Hydrogen in a lens-shaped cavity

Hard paraboloids keep an electron to r + z < 3 and r − z < 3, with H = −½∇² − 1/r, in atomic units. Enclose E, the lowest level with L_z = 0, in the 3D continuum.

Bounds are rounded outwards (lower ones down, upper ones up), as are the least and greatest ratios before they are added. Gaps come from the printed numbers.

The cavity runs from z = −1.5 to 1.5, so the free atom gives E ≥ −0.5. The ball of radius 1.5 about the nucleus fits inside, so a local-energy bound in it gives E ≤ 0.4371. The ball of radius 3 contains the cavity, so a local-energy bound in it gives E ≥ −0.4240.

With ξ = r + z, η = r − z and ψ = f(ξ)g(η), r(H − ε)ψ/ψ = α(ξ) + β(η) − 1, where
  αf = −ξf″ − f′ − ½εξf,
  βg = −ηg″ − g′ − ½εηg.
For positive f and g that vanish at the wall, min α + min β ≥ 1 proves E ≥ ε, and max α + max β ≤ 1 proves E ≤ ε, since (H − ε)ψ/ψ then has one sign (Barta). Put ξ = 3t in f and η = 3t in g, with derivatives in t from now on. When a quotient's numerator and denominator are expanded in t^j(1 − t)^(n − j), it is a weighted mean of the ratios of their coefficients.

At ε = −0.07:
  3αf = −t f″ − f′ + 0.315t f, and a finite α needs f″(1) = −f′(1),
  f = (1 − t)(63 − 32t + 8t² − t³) = 63 − 95t + 40t² − 9t³ + t⁴,
  α = (95 − 45.155t + 5.92t² + 2.52t³ − 0.315t⁴)/[3(63 − 32t + 8t² − t³)],
  with ratios 95/189 ≈ 0.5026, 334.845/660 ≈ 0.5073, 440.455/870 ≈ 0.5063, 258.895/513 ≈ 0.5047, 57.97/114 ≈ 0.5085.
  3βg = −t g″ − g′ + 0.315t g, and a finite β needs g″(1) = −g′(1),
  g = (1 − t)(63 − 32t + 8t² − t³) = 63 − 95t + 40t² − 9t³ + t⁴,
  β = (95 − 45.155t + 5.92t² + 2.52t³ − 0.315t⁴)/[3(63 − 32t + 8t² − t³)],
  with ratios 95/189 ≈ 0.5026, 334.845/660 ≈ 0.5073, 440.455/870 ≈ 0.5063, 258.895/513 ≈ 0.5047, 57.97/114 ≈ 0.5085.
Since 0.502 + 0.502 > 1, E ≥ −0.07.

At ε = −0.05:
  12αf = −4t f″ − 4f′ + 0.9t f,
  f = (1 − t)(66 − 33t + 8t² − t³) = 66 − 99t + 41t² − 9t³ + t⁴,
  α = (396 − 200.6t + 34.3t² + 7.2t³ − 0.9t⁴)/[12(66 − 33t + 8t² − t³)],
  with ratios 396/792 ≈ 0.50000, 1383.4/2772 ≈ 0.49906, 1808.5/3660 ≈ 0.49413, 1058/2160 ≈ 0.48981, 236/480 ≈ 0.49167.
  12βg = −4t g″ − 4g′ + 0.9t g,
  g = (1 − t)(135 − 67t + 16t² − 2t³) = 135 − 202t + 83t² − 18t³ + 2t⁴,
  β = (808 − 398.5t + 67.7t² + 14.4t³ − 1.8t⁴)/[12(135 − 67t + 16t² − 2t³)],
  with ratios 808/1620 ≈ 0.49877, 2833.5/5676 ≈ 0.49921, 3720.2/7500 ≈ 0.49603, 2186.3/4428 ≈ 0.49374, 489.8/984 ≈ 0.49776.
Since 0.5000 + 0.4993 < 1, E ≤ −0.05.

Polynomials fitted to flatten α and β do better, and are checked exactly. Numerical solutions guide the fits and each ε. The ranges are taken at ε ≈ E, and gaps are relative to the free level's binding 1/2. Degree 2 gave no enclosure.
degree | range of α | range of β | lower | upper | relative gap | seconds
3 | 0.022 | 0.022 | −0.15 | −0.02 | 0.26 | 0.2
4 | 0.0014 | 0.0014 | −0.0586 | −0.0537 | 0.0098 | 0.2
6 | 1.3e-6 | 1.3e-6 | −0.0555579 | −0.0555535 | 8.8e-6 | 0.1
8 | 6.3e-10 | 6.3e-10 | −0.0555555566 | −0.0555555546 | 4.0e-9 | 0.2
α and β approach the separation constants 0.5000 and 0.5000 (uncertified).

Varying the limit on r + z:
limit on r + z | lower | upper
2.1 | 0.29901 | 0.29902
2.7 | 0.02794 | 0.02795
3 | −0.05556 | −0.05555
4.2 | −0.22963 | −0.22962